Ground-state energy of soft matter in 3 dimensions with the flat-topped repulsion exp(−r⁸)

Identical classical particles lie in 3 dimensions at mean density 1, with the pair energy v(r) = exp(−r⁸). They may coincide. Bound e₀, the infimum of the energy per particle e over all periodic configurations, with any cell and any number of particles in it.

Bounds are rounded outwards (lower ones down, upper ones up). Unless stated otherwise, gaps come from the printed bounds.

Poisson summation gives, for any smooth and rapidly falling radial h,
e = [ĥ(0) − h(0)]/2 + ½ Σ n (v − h)(r) + ½ Σ m ĥ(k),
where n is the mean number of partners at distance r, m ≥ 0 is the Bragg intensity at |k| > 0 (1 for each reciprocal vector of a lattice), and transforms use exp(−2πik·x). The first term is Cohn and Kumar's bound if h ≤ v and ĥ ≥ 0. Numerically v̂(0) = 3.723, and v̂ dips to −0.24 at k = 0.93, so h = v isn't allowed. The bcc crystal has its first Bragg shell at 1.122, and putting that at the dip would take (1.122/0.93)³ = 1.8 particles per site.

The best trial crystal from a wider scan, and four of its rivals, with each pair on a site costing v(0) = 1. Both v and e use the unrounded r, and e covers all shells, with the tail bounded.
crystal | per site | first three r (n) on other sites | v(r) | e, at most
fcc | 1 | 1.122 (12), 1.587 (6), 1.944 (24) | 0.0805, <10⁻¹², <10⁻¹² | 0.4829
ideal hcp | 1 | 1.122 (12), 1.587 (6), 1.833 (2) | 0.0805, <10⁻¹², <10⁻¹² | 0.4829
fcc | 2 | 1.414 (24), 2 (12), 2.449 (48) | 1.13×10⁻⁷, <10⁻¹², <10⁻¹² | 0.501
ideal hcp | 2 | 1.414 (24), 2 (12), 2.309 (4) | 1.13×10⁻⁷, <10⁻¹², <10⁻¹² | 0.501
bcc | 2 | 1.375 (16), 1.587 (12), 2.245 (24) | 2.88×10⁻⁶, <10⁻¹², <10⁻¹² | 0.501
Thick alternating slabs of two crystals do better: fcc with 2 per site (volume 0.68 per particle, e ≤ 0.5394) and fcc with 1 per site (volume 1.21 per particle, e ≤ 0.0910). The lever rule gives them 21/53 and 32/53 of the particles, so e₀ ≤ 0.2687.

A certificate of degree 3. With x = 0.8πr² and y = πk²/0.8, the transform takes x, x², x³ times e⁻ˣ to 1.5 − y, 3.75 − 5y + y², 13.125 − 26.25y + 10.5y² − y³ times 0.8^(−3/2) e⁻ʸ. So
h = (0.998 + 0.116x + 0.0909x² − 0.0459x³) e⁻ˣ has
ĥ = 0.8^(−3/2) (0.9104375 + 0.634375y − 0.39105y² + 0.0459y³) e⁻ʸ.
Interval arithmetic proves h ≤ v and ĥ ≥ 0. It's nearly tight at r = 0 (v = 1.000, h = 0.9980), r = 1.23 (v = 0.005306, h = 0.005134) and k = 1.1 (ĥ = 0.00024). With ĥ(0) = 1.2724 it gives e₀ ≥ 0.13.

Higher degrees, verified in the same way, with the best of five widths. Gaps are relative to the upper bound. The shells (uncertified) are the first with a weight over 0.001 in the relaxed optimum, the cheapest n, m ≥ 0 that obey Poisson's formula to that degree. No configuration need have them.
degree | x/πr² | r (n) | k (m) | lower bound | gap | seconds (for that width)
3 | 0.8 | 0 (0.18), 1.227 (17.5) | 1.102 (15.1) | 0.140 | 48% | 0.08
7 | 0.8 | 0 (0.23), 1.227 (16.7), 2.063 (42.4) | 1.067 (13.6), 1.798 (35.5) | 0.166 | 38% | 0.1
15 | 0.8 | 0 (0.24), 1.227 (16.6), 2.013 (31.5) | 1.063 (13.4), 1.744 (25.4) | 0.1689 | 37% | 0.2
27 | 0.8 | 0 (0.24), 1.227 (16.6), 2.01 (30.9) | 1.063 (13.4), 1.741 (24.9) | 0.1690 | 37% | 0.3
41 | 2 | 0 (0.24), 1.227 (16.6), 2.01 (30.8) | 1.063 (13.4), 1.741 (24.9) | 0.1690 | 37% | 0.6
So 0.1690 ≤ e₀ ≤ 0.2687.

The gap, from unrounded values, shell by shell in the best trial state (within a slab, m is multiplied by its density):
crystal, per site | shell | n or m | share of gap
fcc, 2 | r = 0 | 1 | under 0.1%
fcc, 2 | r = 1.244 | 24 | 2.3%
fcc, 2 | k = 0.985 | 11.8 | 9.9%
fcc, 2 | k = 1.137 | 8.82 | 3.1%
fcc, 1 | r = 1.196 | 12 | 9.2%
fcc, 1 | r = 1.692 | 6 | 6.3%
fcc, 1 | k = 1.024 | 6.61 | 1.8%
fcc, 1 | k = 1.182 | 4.96 | 5.1%
The density difference between the slabs, which is intensity near k = 0, supplies 54.9%. Farther shells supply 7.4%.

The last h also proves e₀ ≥ 0.669ρ − 0.5 at every density ρ. If no two particles are closer than r₀, h ≤ v is only needed beyond it, and degree 41 gives e ≥ 0.1961 for r₀ = 0.3, e ≥ 0.2494 for r₀ = 0.5 and e ≥ 0.3279 for r₀ = 0.7. So no configuration that keeps all particles 0.7 apart can reach e₀.

The relaxed optimum ignores that particles are indivisible. Its shells, unrounded, give the count X in a random ball of volume 1.4 the variance 0.228, but an integer with that mean has at least 0.24. Averaging (X − 1)(X − 2) ≥ 0 gives Yamada's condition Σ n γ(r) ≥ 0.8, where γ is the overlap of two such windows, which ends at r = 1.388. So h + λγ ≤ v adds 0.4λ to the bound. With λ ≈ 0.61 and a new h of degree 41, 0.1726 ≤ e₀ ≤ 0.2687, which closes 3.6% of the gap. The first shells move to r (n) = 0 (0.24), 1.226 (16.7), 2.008 (30.9), 2.408 (29.5).